The curvature of the energy in N for the Bose–Hubbard model on two triangles that share a side

The bonds ⟨ij⟩ are 1–2, 1–3, 2–3, 2–4, 3–4. N bosons have H = −Σ t(bᵢ†bⱼ + bⱼ†bᵢ) + Σ U nᵢ(nᵢ − 1)/2. With E(N) the lowest eigenvalue, is G = E(N + 1) + E(N − 1) − 2E(N) positive?
  (a) N = 2; t = 1; U = −2
  (b) N = 2; t = 2 on 2–3 and 3 elsewhere; U = 20 on sites 1, 4 and −2 elsewhere

Bounds are rounded outwards (lower ones down, upper ones up). Percentages come from the rounded numbers as printed.

(a) Take N = 1. Use the symmetric wavefunction ψ of the N positions, labelled by the sites' occupations. A hop from a site with n bosons then carries a factor n. No off-diagonal element is positive, so by Perron–Frobenius some ground state is nonnegative and has every symmetry. Up to the site permutations (1 4) and (2 3), the amplitudes (with their weights) are ψ₁ on 1000 (2), ψ₂ on 0100 (2). The weight w counts the configurations that share an amplitude, times N!/Π nᵢ!. H is symmetric for the squared norm Σ wψ², and ⟨H⟩ = Σ wψ(Hψ)/Σ wψ². On the amplitudes, H acts as
  (Hψ)₁ = −2ψ₂
  (Hψ)₂ = −2ψ₁ − ψ₂
For any positive ψ, the lowest level is a weighted average of the entry-by-entry ratios Hψ/ψ, as the overlap of ψ with that nonnegative ground state shows. So the least ratio is a lower bound (Barta), while ⟨H⟩ is an upper bound. ψ = (25, 32) gives Hψ = (−64, −82), with ratios of about −2.56, −2.56. The least gives E(1) ≥ −41/16 = −2.5625, and ⟨H⟩ = (−3200 − 5248)/(1250 + 2048) = −4224/1649 ≤ −2.5615.

Take N = 2. The amplitudes (with their weights) are ψ₁ on 2000 (2), ψ₂ on 1100 (8), ψ₃ on 1001 (2), ψ₄ on 0200 (2), ψ₅ on 0110 (2). Now
  (Hψ)₁ = −2ψ₁ − 4ψ₂
  (Hψ)₂ = −ψ₁ − ψ₂ − ψ₃ − ψ₄ − ψ₅
  (Hψ)₃ = −4ψ₂
  (Hψ)₄ = −4ψ₂ − 2ψ₄ − 2ψ₅
  (Hψ)₅ = −4ψ₂ − 2ψ₄
ψ = (21, 20, 14, 35, 26) gives Hψ = (−122, −116, −80, −202, −150), with ratios of about −5.81, −5.8, −5.71, −5.77, −5.77. The least gives E(2) ≥ −122/21 ≥ −5.8096, and ⟨H⟩ = (−5124 − 18560 − 2240 − 14140 − 7800)/(882 + 3200 + 392 + 2450 + 1352) ≤ −5.7834.

Take N = 3. The amplitudes (with their weights) are ψ₁ on 3000 (2), ψ₂ on 2100 (12), ψ₃ on 2001 (6), ψ₄ on 1200 (12), ψ₅ on 1110 (12), ψ₆ on 1101 (12), ψ₇ on 0300 (2), ψ₈ on 0210 (6). Now
  (Hψ)₁ = −6ψ₁ − 6ψ₂
  (Hψ)₂ = −ψ₁ − 3ψ₂ − ψ₃ − 2ψ₄ − 2ψ₅
  (Hψ)₃ = −2ψ₂ − 2ψ₃ − 4ψ₆
  (Hψ)₄ = −2ψ₂ − 2ψ₄ − 2ψ₅ − 2ψ₆ − ψ₇ − ψ₈
  (Hψ)₅ = −2ψ₂ − 2ψ₄ − 2ψ₆ − 2ψ₈
  (Hψ)₆ = −2ψ₃ − 2ψ₄ − 2ψ₅ − ψ₆
  (Hψ)₇ = −6ψ₄ − 6ψ₇ − 3ψ₈
  (Hψ)₈ = −2ψ₄ − 4ψ₅ − ψ₇ − 4ψ₈
ψ = (17, 11, 7, 15, 11, 8, 38, 19) gives Hψ = (−168, −109, −68, −147, −106, −74, −375, −188), with ratios of about −9.88, −9.91, −9.71, −9.8, −9.64, −9.25, −9.87, −9.89. The least gives E(3) ≥ −109/11 ≥ −9.9091, and ⟨H⟩ = (−5712 − 14388 − 2856 − 26460 − 13992 − 7104 − 28500 − 21432)/(578 + 1452 + 294 + 2700 + 1452 + 768 + 2888 + 2166) ≤ −9.7937.

Hence G ≥ −9.9091 − 2.5625 − 2·(−5.7834) = −0.9048 and G ≤ −9.7937 − 2.5615 − 2·(−5.8096) = −0.736, a range of 21% of the uncertified numerical value −0.792. So G < 0, and N = 2 minimizes E − μN at no chemical potential μ.

(b) Take N = 1. Up to the site permutations (1 4) and (2 3), the amplitudes (with their weights) are ψ₁ on 1000 (2), ψ₂ on 0100 (2). Now
  (Hψ)₁ = −6ψ₂
  (Hψ)₂ = −6ψ₁ − 2ψ₂
ψ = (11, 13) gives Hψ = (−78, −92), with ratios of about −7.09, −7.08. The least gives E(1) ≥ −78/11 ≥ −7.0910, and ⟨H⟩ = (−1716 − 2392)/(242 + 338) = −1027/145 ≤ −7.0827.

Take N = 2. The amplitudes (with their weights) are ψ₁ on 2000 (2), ψ₂ on 1100 (8), ψ₃ on 1001 (2), ψ₄ on 0200 (2), ψ₅ on 0110 (2). Now
  (Hψ)₁ = 20ψ₁ − 12ψ₂
  (Hψ)₂ = −3ψ₁ − 2ψ₂ − 3ψ₃ − 3ψ₄ − 3ψ₅
  (Hψ)₃ = −12ψ₂
  (Hψ)₄ = −12ψ₂ − 2ψ₄ − 4ψ₅
  (Hψ)₅ = −12ψ₂ − 4ψ₄
ψ = (9, 25, 22, 36, 32) gives Hψ = (−120, −347, −300, −500, −444), with ratios of about −13.33, −13.88, −13.64, −13.89, −13.875. The least gives E(2) ≥ −125/9 ≥ −13.8889, and ⟨H⟩ = (−2160 − 69400 − 13200 − 36000 − 28416)/(162 + 5000 + 968 + 2592 + 2048) ≤ −13.8510.

Take N = 3. The amplitudes (with their weights) are ψ₁ on 3000 (2), ψ₂ on 2100 (12), ψ₃ on 2001 (6), ψ₄ on 1200 (12), ψ₅ on 1110 (12), ψ₆ on 1101 (12), ψ₇ on 0300 (2), ψ₈ on 0210 (6). Now
  (Hψ)₁ = 60ψ₁ − 18ψ₂
  (Hψ)₂ = −3ψ₁ + 18ψ₂ − 3ψ₃ − 6ψ₄ − 6ψ₅
  (Hψ)₃ = −6ψ₂ + 20ψ₃ − 12ψ₆
  (Hψ)₄ = −6ψ₂ − 2ψ₄ − 4ψ₅ − 6ψ₆ − 3ψ₇ − 3ψ₈
  (Hψ)₅ = −6ψ₂ − 4ψ₄ − 6ψ₆ − 6ψ₈
  (Hψ)₆ = −6ψ₃ − 6ψ₄ − 6ψ₅ − 2ψ₆
  (Hψ)₇ = −18ψ₄ − 6ψ₇ − 6ψ₈
  (Hψ)₈ = −6ψ₄ − 12ψ₅ − 2ψ₇ − 6ψ₈
ψ = (2, 7, 6, 22, 19, 15, 38, 29) gives Hψ = (−6, −144, −102, −453, −394, −312, −798, −610), with ratios of about −3, −20.57, −17, −20.59, −20.74, −20.8, −21, −21.03. The least gives E(3) ≥ −610/29 ≥ −21.0345, and ⟨H⟩ = (−24 − 12096 − 3672 − 119592 − 89832 − 56160 − 60648 − 106140)/(8 + 588 + 216 + 5808 + 4332 + 2700 + 2888 + 5046) ≤ −20.7617.

Hence G ≥ −21.0345 − 7.091 − 2·(−13.851) = −0.4235 and G ≤ −20.7617 − 7.0827 − 2·(−13.8889) = −0.0666, a range of 240% of the numerical value −0.149. So G < 0, and N = 2 minimizes E − μN at no chemical potential μ.